Branching on symmetry in a 2-RDM bound: the out-of-plane π and unpaired electrons of the radical anion of fulminic acid with its C–N bond stretched to 2.05 Å

CHNO⁻, the radical anion of fulminic acid (SMILES C#[N+][O-]), with its C–N bond stretched from 1.26 to 2.05 Å. It lies in the xy plane. Bond lengths in Å: N–O 1.29. We keep 5 electrons in 4 localized ROHF/cc-pVDZ orbitals of the doublet, and freeze the other 18. Filled in the mean field: 1 = πz(N–O), 2 = πz(C–N). Half filled: 3 = π*(N–O). Empty: 4 = πz*(C–N–O).

H = Σ h_pq E_pq + ½ Σ (pq|rs)(E_pq E_rs − δ_qr E_ps), where E_pq = a_p†a_q + b_p†b_q, and a and b annihilate up and down electrons. Our bounds are for this finite model, defined by these rounded integrals, with h_pq = h_qp, (pq|rs) = (qp|rs) = (rs|pq) and all others zero. All energies are in millihartree.
h11 = −1829, h22 = −1210, h33 = −1661, h44 = −1487, h12 = −120, h14 = −2, h24 = 236
(11|11) = 618, (11|22) = 240, (11|33) = 434, (11|44) = 441, (22|22) = 407, (22|33) = 311, (22|44) = 346, (33|33) = 566, (33|44) = 479, (44|44) = 491
(12|12) = 22, (13|13) = 11, (14|14) = 122, (23|23) = 9, (24|24) = 116, (34|34) = 20
(11|14) = 116, (11|24) = −109, (22|14) = −55, (22|24) = 55, (33|12) = 46, (33|14) = −44, (33|24) = −115, (44|12) = 36, (44|14) = −37, (44|24) = −89
(12|14) = −38, (12|24) = −36, (13|23) = 4, (13|34) = −6, (14|24) = 9, (23|34) = −9

We want a narrow window on the energy E of the lowest doublet. Does symmetry help more than further positivity conditions? The variational 2-RDM (two-electron reduced density matrix) lower bound, or bootstrap, is a semidefinite program. Its unknowns are the one- and two-body moments (expectation values), and it minimizes ⟨H⟩ under conditions that the true state meets. The moments that it finds, the minimizer, need not be those of any state. They can be taken real, and averaged over spin rotations and the changes of orbitals' signs that leave H unchanged. For an open shell, averaging over rotations makes the program smaller but the bound weaker. We start with the sum rules ⟨N⟩ = 5, ⟨E_pq N⟩ = 5⟨E_pq⟩ and ⟨S²⟩ = ¾, and with ⟨O†O⟩ ≥ 0 for every O that removes two electrons (the P condition), adds two (Q) or moves one (G). Our plan from the start is to branch on a symmetry. In the first step we compare that with some cheap conditions, and then we set a target for the gap. At each later step we try further conditions, going on to larger ones, up to a limit, if none gains much. We shortlist them by their results, and from that list keep the cheapest that meets the target, or else the cheapest that gains at least three quarters as much as the best.

For orbital 1, say, α1 = a1†a1, β1 = b1†b1, α1′ = 1 − α1, n1 = E11, m1 = 2 − n1, q1 = n1 − 1, S1 is its spin, and z1 and s1 project on zero and single occupation. A configuration lists the number of electrons in each orbital. The upper bound comes from a trial state, here the lowest doublet eigenvector, at −4379.426. Its main configurations, with their weights rounded down, are 2210 84.4%, 2012 8.1%, 2111 6.4%, 0212 1.0%. Numbers are computed in floating point unless they are called proved. Proved bounds are rounded outwards. Unproved energies and gains can be off by 1 in their last digit, as we round them so that they add up. Working uses the printed numbers, an expectation value given without working uses the unrounded moments, and a 0 may be a small number rounded.

Step 1. P, Q and G give −4381.757, which leaves a gap of 2.331. We show a few of the moments, rounded, in units of 10⁻⁴. We mostly pick ones that differ a lot from the trial state's, or that a test below depends on.
moment | meaning | trial state | minimizer
q3 | excess electrons in π*(N–O) | 0 | 200
s3 | π*(N–O) singly occupied | 10000 | 9793
m2n4 | holes in πz(C–N) times electrons in πz*(C–N–O) | 3891 | 4193
m2q3 | holes in πz(C–N) times excess electrons in π*(N–O) | 0 | 172
S3·S4 | spin correlation of π*(N–O) and πz*(C–N–O) | 135 | 387
E42 | an electron from πz(C–N) to πz*(C–N–O) | −1698 | −1703
E42² | a pair from πz(C–N) to πz*(C–N–O) | −5234 | −5449
Against the trial state, the minimizer changes the terms of H that move no electrons by +6.49. Among the others, it saves most on moving an electron from πz(C–N) to πz*(C–N–O) (−3.89), then a pair from πz(C–N) to πz*(C–N–O) (−2.50), then a pair from πz(N–O) to πz*(C–N–O) (−1.25).

To find the numbered tests, we scan thousands of simple inequalities at the minimizer, and pick a few that it breaks, favouring short ones with a large estimated gain.

(1) X = α3 + β4 − α1′ − α2′ takes integer values, so X(X − 1) ≥ 0.
⟨½X(X − 1)⟩ = ⟨α1′ + α2′ + α1′α2′ − α1′α3 − α1′β4 − α2′α3 − α2′β4 + α3β4⟩ = 122 + 1234 + 25 − 90 − 118 − 818 − 968 + 516 = −97, which is impossible. The trial state gives 43. Mixing in 97/140 ≈ 69% of the trial state would repair it, so alone it can close at most that much of the gap.

Erdahl's T2 condition is ⟨O†O + OO†⟩ ≥ 0 for any sum O of products of a creator followed by two annihilators. The three-body terms cancel. Three sets in braces give the orbitals for each of O's three factors. Doublet or quartet limits O to that spin. We can ask that a few orbitals have a positive reduced density matrix, with only the electron numbers and spins that the other orbitals can complete. Its higher moments are new unknowns, shared with any other condition on those orbitals.
A condition's cost is its number of Lagrange multipliers: one for an equation or inequality, and r(r + 1)/2 for each spin block with r rows, which makes 424 for P, Q and G. Its least eigenvalue is that of its matrix at the current minimizer, in the moments' units, with a row for each distinct product of operators. Its gain is the rise in the bound when we add it and solve again. A density matrix has a row for each allowed state. Higher moments are chosen to make the least eigenvalue as large as possible, even where kept conditions share them.
To search for good orbitals for a type of condition, we estimate the gains of many choices, solve with up to three of the most promising, and list the best. Other candidates may just take the orbitals of a numbered test. In all we solve with 10 conditions, and list 6.
condition | cost | least eigenvalue | gain
(1) alone | 1 | – | 0.395
(1) for every choice of orbitals | 4 | – | 0.403
doublet T2 on {3}†{2,4}{2,4} | 10 | −214 | 1.032
density matrix of {3,4} | 14 | −140 | 0.647
quartet T2 on {2}†{1,3}{2,3,4} | 15 | −15 | 0.008
T2 on {2,4}†{3}{2,4} | 46 | −473 | 1.550

Now consider symmetry. Every term of H changes the number of electrons in {3} by an even amount, so an eigenstate can be taken to have a definite parity there, which is that of the number of singly occupied orbitals.
{3} is odd in the trial state, which requires −1 + s3 = 0. The minimizer has ⟨−1 + s3⟩ = −10000 + 9793 = −207, which shows that it mixes in the other parity.

We can add the density matrix of such a set with both parities, or branch: solve once with only its even states and once with only its odd ones, and take the lower of the two bounds.
orbitals | both parities | even | odd | gain
{3} | −4381.757 | −4333.523 | −4380.832 | 0.925
As planned, we branch on {3}, which gains less than the best of the conditions above, even though we put a low cap on their cost. Adding all of T1 instead, as defined below, would gain 1.606 at a cost of 220. The even branch is already above the trial state, so only the odd one needs more work, and its gap is 1.406. We set a target of 0.15. From now on, a density matrix keeps only the states that can occur in that branch.

Step 2.
moment | meaning | trial state | minimizer
z2 | πz(C–N) empty | 811 | 897
S2·S3 | spin correlation of πz(C–N) and π*(N–O) | −418 | −686
S3·S4 | spin correlation of π*(N–O) and πz*(C–N–O) | 135 | 386
E42 | an electron from πz(C–N) to πz*(C–N–O) | −1698 | −1731
E32E43 | electrons from πz(C–N) to π*(N–O) and from π*(N–O) to πz*(C–N–O) | 3332 | 4175

T1 is like T2, but for products of three annihilators. The negative eigenvalues of the whole T1 matrix, over spin orbitals, add up to −592 in those units, with most weight on products of the orbitals 234 (81%), 134 (17%), 123 (1%) and 344 (1%). Those of T2 add up to −2990, led by 4†34 (28%), 2†23 (21%), 3†24 (16%) and 4†24 (12%).

(2) This tests the amplitude for moving an electron from πz(C–N) to πz*(C–N–O) with the T2 operators u = b4†b3a4, v = a2†a3a4 and w = b4†b2a3, writing (u,v) for ⟨u†v + vu†⟩.
(u,u) = ⟨β3α4β4′ + β3′α4′β4⟩ = ⟨β4 + β3α4 − β3β4 − α4β4⟩ = 1363 + 553 − 810 − 996 = 110
(v,v) = ⟨α2′α3α4 + α2α3′α4′⟩ = ⟨1 − α2′ − α3 − α4 + α2′α3 + α2′α4 + α3α4⟩ = 10000 − 1262 − 5000 − 1363 + 860 + 1159 + 810 = 5204
(w,w) = ⟨β2α3β4′ + β2′α3′β4⟩ = ⟨α3 − β2′α3 + β2′β4 − α3β4⟩ = 5000 − 402 + 1159 − 553 = 5204
(u,v) = ⟨a3†b4†b3a2⟩ = 1103
(u,w) = ⟨a4†b3†b2a3⟩ = 1103
(v,w) = ⟨−a4†b4†b2a2⟩ = 2709
For O = 6u − v − w, (O,O) = 36(110) + 5204 + 5204 − 12(1103) − 12(1103) + 2(2709) = −6686, which is impossible. The trial state gives 3802. So alone it can close at most 6686/10488 ≈ 64% of the gap.

(3) W = 3 S2·S3 + 2 S2·S4 vanishes unless πz(C–N) has an unpaired electron. If only orbital 3 has one too, W ≥ −9/4, and if only 4 has, W ≥ −3/2. If both have, W is 5/4 in the quartet and −5/4 ± ½√7 in the doublets. So, rounding down, W ≥ −(21/8) s2.
⟨(21/8) s2 + 3 S2·S3 + 2 S2·S4⟩ = (21/8)(729) + 3(−686) + 2(−236) ≈ −616, which is impossible. The trial state gives 41.

T2′ extends T2 by letting each of its two squares add its own single annihilators, on any of the same orbitals, to O. Braces limit O to some orbitals. A triangle inequality says that the probabilities of an occupation pattern on three spin orbitals and of its opposite have a nonnegative sum.
We solve with 13 conditions, and list 9.
condition | cost | least eigenvalue | gain
(2) alone | 1 | – | 0.376
(3) alone | 1 | – | 0.231
T1 on {1,2} | 3 | 8271 | 0.000
density matrix of {2,3,4} | 17 | −97 | 1.100
(3) for every choice of orbitals | 24 | – | 0.240
quartet T2 on {2,3,4} | 45 | −126 | 0.632
T2 on {2,4}†{3}{2,4} | 46 | −381 | 1.099
T2′ on {3}†{2,4}{2,4} | 56 | −236 | 0.632
all triangle inequalities | 112 | −93 | 0.147
We keep the density matrix of {2,3,4}, and the gap falls to 0.306.

Step 3.
moment | meaning | trial state | minimizer
m1 | holes in πz(N–O) | 207 | 213
n4 | electrons in πz*(C–N–O) | 2474 | 2486
z1 | πz(N–O) empty | 102 | 106
E41² | a pair from πz(N–O) to πz*(C–N–O) | −1858 | −1888
E31E23 | electrons from πz(N–O) to π*(N–O) and from π*(N–O) to πz(C–N) | −80 | −236

The whole T1 matrix has hardly any negative part. The negative eigenvalues of T2 add up to −482, led by 1†13 (33%), 2†23 (30%), 1†23 (10%) and 2†13 (10%).

(4) This tests the amplitude for moving an electron from πz(N–O) to πz(C–N) with the T2′ operators u = α1′a3, v = β1′a3, w = b1†a2b3 and x = b2†a1b3.
(u,u) = ⟨α1′α3 + α1′α3′⟩ = ⟨α1′⟩ = 106
(v,v) = ⟨β1′α3 + β1′α3′⟩ = ⟨β1′⟩ = 106
(w,w) = ⟨β1′α2β3 + β1α2′β3′⟩ = ⟨α2′ − β1′α2′ + β1′β3 − α2′β3⟩ = 1136 − 0 + 53 − 428 = 761
(x,x) = ⟨α1β2′β3 + α1′β2β3′⟩ = ⟨α1′ − α1′β2′ − α1′β3 + β2′β3⟩ = 106 − 0 − 53 + 709 = 762
(u,v) = ⟨α1′β1′⟩ = 106
(u,w) = 0
(u,x) = ⟨−a3†b2†b3a1⟩ = 69
(v,w) = ⟨a2†b3†b1a3⟩ = −69
(v,x) = 0
(w,x) = ⟨−a2†b2†b1a1⟩ = −293
For O = 10u − 10v − w − x, (O,O) = 100(106) + 100(106) + 761 + 762 − 200(106) − 20(0) − 20(69) + 20(−69) + 20(0) + 2(−293) = −1823, which is impossible. The trial state gives 609.

We solve with 10 conditions, and list 6.
condition | cost | least eigenvalue | gain
(4) with any coefficients | 10 | −9.2 | 0.086
doublet T2 on {1,2}†{1}{3} | 10 | −8.1 | 0.033
density matrix of {1,2,3} | 17 | −7.1 | 0.103
T1 on {1,2,3} | 37 | 0 | 0.000
quartet T2 on {1,2,4}†{1,3}{2,3} | 45 | −15 | 0.076
T2′ on {1,2}†{1}{3} | 58 | −8.2 | 0.048
We keep (4) with any coefficients, and the gap falls to 0.220.

Step 4. The unit is now 10⁻⁵.
moment | meaning | trial state | minimizer
n4 | electrons in πz*(C–N–O) | 24740 | 25046
z2 | πz(C–N) empty | 8113 | 8158
S2·S3 | spin correlation of πz(C–N) and π*(N–O) | −4178 | −4336
E41 | an electron from πz(N–O) to πz*(C–N–O) | 1149 | 1171
E42 | an electron from πz(C–N) to πz*(C–N–O) | −16982 | −16996
Against the trial state, the minimizer changes the terms of H that move no electrons by +0.470. Among the others, it saves most on moving an electron from πz(C–N) to πz*(C–N–O) (−0.272), then an electron from πz(N–O) to πz*(C–N–O) (−0.184), then a pair from πz(N–O) to πz*(C–N–O) (−0.108).

The whole T1 matrix has hardly any negative part. The negative eigenvalues of T2 add up to −1884, led by 1†13 (38%), 2†23 (26%), 1†23 (7%) and 2†13 (7%).

(5) This tests the amplitude for moving an electron from πz(N–O) to πz(C–N) with the T2 operators u = b2†a2a3, v = b4†a3a4, w = b1†a2a3 and x = b2†a1a3.
(u,u) = ⟨α2β2′α3 + α2′β2α3′⟩ = ⟨α2′ − α2′β2′ − α2′α3 + β2′α3⟩ = 417
(v,v) = ⟨α3α4β4′ + α3′α4′β4⟩ = ⟨β4 + α3α4 − α3β4 − α4β4⟩ = 4229
(w,w) = ⟨β1′α2α3 + β1α2′α3′⟩ = ⟨α2′ − β1′α2′ + β1′α3 − α2′α3⟩ = 4801
(x,x) = ⟨α1β2′α3 + α1′β2α3′⟩ = ⟨α1′ − α1′β2′ − α1′α3 + β2′α3⟩ = 4801
(u,v) = ⟨a2†b4†b2a4⟩ = 1316
(u,w) = ⟨b2†b1α2′ − b2†b1α3⟩ = 157
(u,x) = ⟨−a2†a1 + a2†a1β2′ + a2†a1α3⟩ = 157
(v,w) = ⟨a2†b4†b1a4⟩ = −96
(v,x) = ⟨a4†b2†b4a1⟩ = −96
(w,x) = ⟨−a2†b2†b1a1⟩ = −2906
For O = 13u − 4v − w − x, (O,O) = 169(417) + 16(4229) + 4801 + 4801 − 104(1316) − 26(157) − 26(157) + 8(−96) + 8(−96) + 2(−2906) = −4637, which is impossible. The trial state gives 604.

We solve with 14 conditions, and list 8.
condition | cost | least eigenvalue | gain
density matrix of {1,2,3} | 17 | −8.4 | 0.017
(5) for every choice of orbitals | 24 | – | 0.022
T1 on {1,2,3} | 37 | 0 | 0.000
T2′ on {1,4}†{1}{3} | 58 | −8.8 | 0.003
T2′ on {1,2} | 81 | 11 | 0.000
T2′ on {1,2}†{3}{1,2} | 115 | −6.5 | 0.005
all of T1 | 220 | 0 | 0.000
T2′ on {1,2,4}†{3}{1,2} | 231 | −206 | 0.076
The last addition has cut the gain of the density matrix of {1,2,3} from 0.103 to 0.017. We keep T2′ on {1,2,4}†{3}{1,2}, and the gap falls to 0.144.

That meets the target. Without branching, the same additions and the density matrix of {3} with both parities would leave 0.186. For comparison, the odd branch would leave 0.665 with all of T1 at a cost of 220, or 0.000 with all of T2′ at a cost of 2928.

For the member of the multiplet with Sz = S, which S₊ annihilates, instead of the average over rotations, P, Q and G alone would cost 1156 and leave an energy gap of 0.000.

For the conditions that we kept, the Lagrange multipliers write H as a constant plus terms with nonnegative expectation values (a sum-of-squares certificate, too long to print). Rounding them and the trial state, checking in exact arithmetic and rounding the result outwards proves that the even branch is at least −4333.524, and that −4379.571 ≤ E ≤ −4379.426.
Evaluating the certificate in the trial state shows where the remaining gap is, rounded so as to add up: 0.002 in Q, 0.115 in G, 0.003 in the density matrix of {2,3,4} and 0.024 in T2′ on {1,2,4}†{3}{1,2}. The other conditions have under 0.001 each.